The second heavy-hole miniband of a Ge/SiGe superlattice with five layers in 10.2 nm

At zero in-plane momentum, a heavy hole's envelope u(z) has H = −(d/dz) p (d/dz) + V, with p = (38.1/m) meV nm² for a relative mass m. These model layers repeat without end:

layer | material | d (nm) | V (meV) | m
1 | Si0.3Ge0.7 | 1.2 | 210 | 0.22
2 | Ge | 2.5 | 0 | 0.2
3 | Si0.15Ge0.85 | 2 | 100 | 0.21
4 | Si0.3Ge0.7 | 2 | 210 | 0.22
5 | Si0.15Ge0.85 | 2.5 | 100 | 0.21

Enclose miniband 2 for all Bloch vectors, in meV.

All bounds are rounded outwards (lower ones down, upper ones up). Widths, gaps and percentages come from the printed bounds.

A free (Neumann) cut lets u jump, so it can only lower the levels. A hard (Dirichlet) one forces u = 0, and can only raise them. Neither leaves any dependence on the Bloch vector. Cutting all five interfaces leaves boxes with levels V + p(jπ/d)², from j = 0 if free and j = 1 if hard. Here p ≈ 173.2, 190.5, 181.43, 173.2, 181.43 and pπ²/d² ≈ 1187, 301, 448, 427, 287. Rounded outwards, the free levels start 0, 100, 100 and the hard ones 301, 387, 548.

Cutting through the middles of layers 1 and 4 leaves two wells.

between layers | lowest free levels ≥ | lowest hard levels ≤
1 and 4 | 58.0, 176.9 | 88.0, 265.4
4 and 1 | 137.1, 279.2 | 214.0, 549.9

Sorted, these put miniband 2 in [137.1, 214.0] and miniband 3 above 176.9, which doesn't separate them.

Each level is certified by a count. A layer's solution with end values u and w gives ⟨H − E⟩ = a(u² + w²) − 2buw, where q = √(|E − V|/p), a = pq cot qd and b = pq/sin qd (hyperbolic if E < V). Adding these forms gives an exact Schur complement, a cyclic matrix in which neighbouring interfaces couple by −b (the last by +b if u is antiperiodic). So the levels below E number Σ ⌊qd/π⌋, over layers with E > V, plus that matrix's negative pivots (Wittrick–Williams).

By Floquet theory the bottom of miniband 2 is the second antiperiodic level. At E = 153, with p and q unrounded in the later columns:

layer | E − V | q | qd | a | b
1 | −57 | 0.5737 | 0.688 | 166.43 | 133.52
2 | 153 | 0.8962 | 2.240 | −135.16 | 217.75
3 | 53 | 0.5405 | 1.081 | 52.28 | 111.13
4 | −57 | 0.5737 | 1.147 | 121.63 | 70.15
5 | 53 | 0.5405 | 1.351 | 21.88 | 100.47

From the interface before layer 1, the diagonal is 188.31, 31.27, −82.88, 173.91, 143.51 and the corner entry 100.47. These rounded entries have pivots 188, −63.4, 665, 155, 0.56, of the same signs as the exact ones, so the count is 0 + 1 = 1 and the bottom is above 153.

The top of miniband 2 is the second periodic level. At E = 171.2:

layer | E − V | q | qd | a | b
1 | −38.8 | 0.4733 | 0.568 | 159.51 | 136.84
2 | 171.2 | 0.9480 | 2.370 | −185.64 | 258.99
3 | 71.2 | 0.6265 | 1.253 | 37.40 | 119.65
4 | −38.8 | 0.4733 | 0.947 | 111.03 | 74.89
5 | 71.2 | 0.6265 | 1.566 | 0.53 | 113.66

From the interface before layer 1, the diagonal is 160.04, −26.13, −148.24, 148.43, 111.56 and the corner entry −113.66. These rounded entries have pivots 160, −143, 320, 104, −0.51, of the same signs as the exact ones, so the count is 0 + 2 = 2 and the top is below 171.2.

Bisecting on the same count gives the levels for each choice of cut:

cut at | bottom ≥ | top ≤ | excess over the last row's width | time
every interface | 100 | 387 | 1492% | –
every barrier | 137.1 | 214.0 | 327% | 0.2 s
middle of layer 1 only | 144.0 | 180.9 | 105% | 66 ms on average
middle of layer 2 only | 82.5 | 182.4 | 454% | –
middle of layer 3 only | 150.5 | 172.4 | 21% | –
middle of layer 4 only | 150.9 | 177.0 | 45% | –
middle of layer 5 only | 152.6 | 199.9 | 162% | –
no cut | 153.08 | 171.11 | – | 37 ms

The free cut in layer 1 loses about 9.1 at the bottom. Adding γu² just after it and subtracting γu² just before it changes nothing in the uncut crystal, but makes the bound 150.65 at γ = −38, 153.08 at γ = −76 and 140.04 at γ = −150 meV nm. These γ are chosen from the uncut crystal's edge state, as about half, once and twice its p(du/dz)/u ≈ −75.9 there.

With no cut, the bottom is also at most 153.09 and the top at least 171.10, so the width lies in [18.01, 18.03]. Miniband 1 ends in [71.17, 71.18], so the gap below lies in [81.90, 81.92]. Miniband 3 starts in [199.91, 199.92], so the gap above lies in [28.80, 28.82].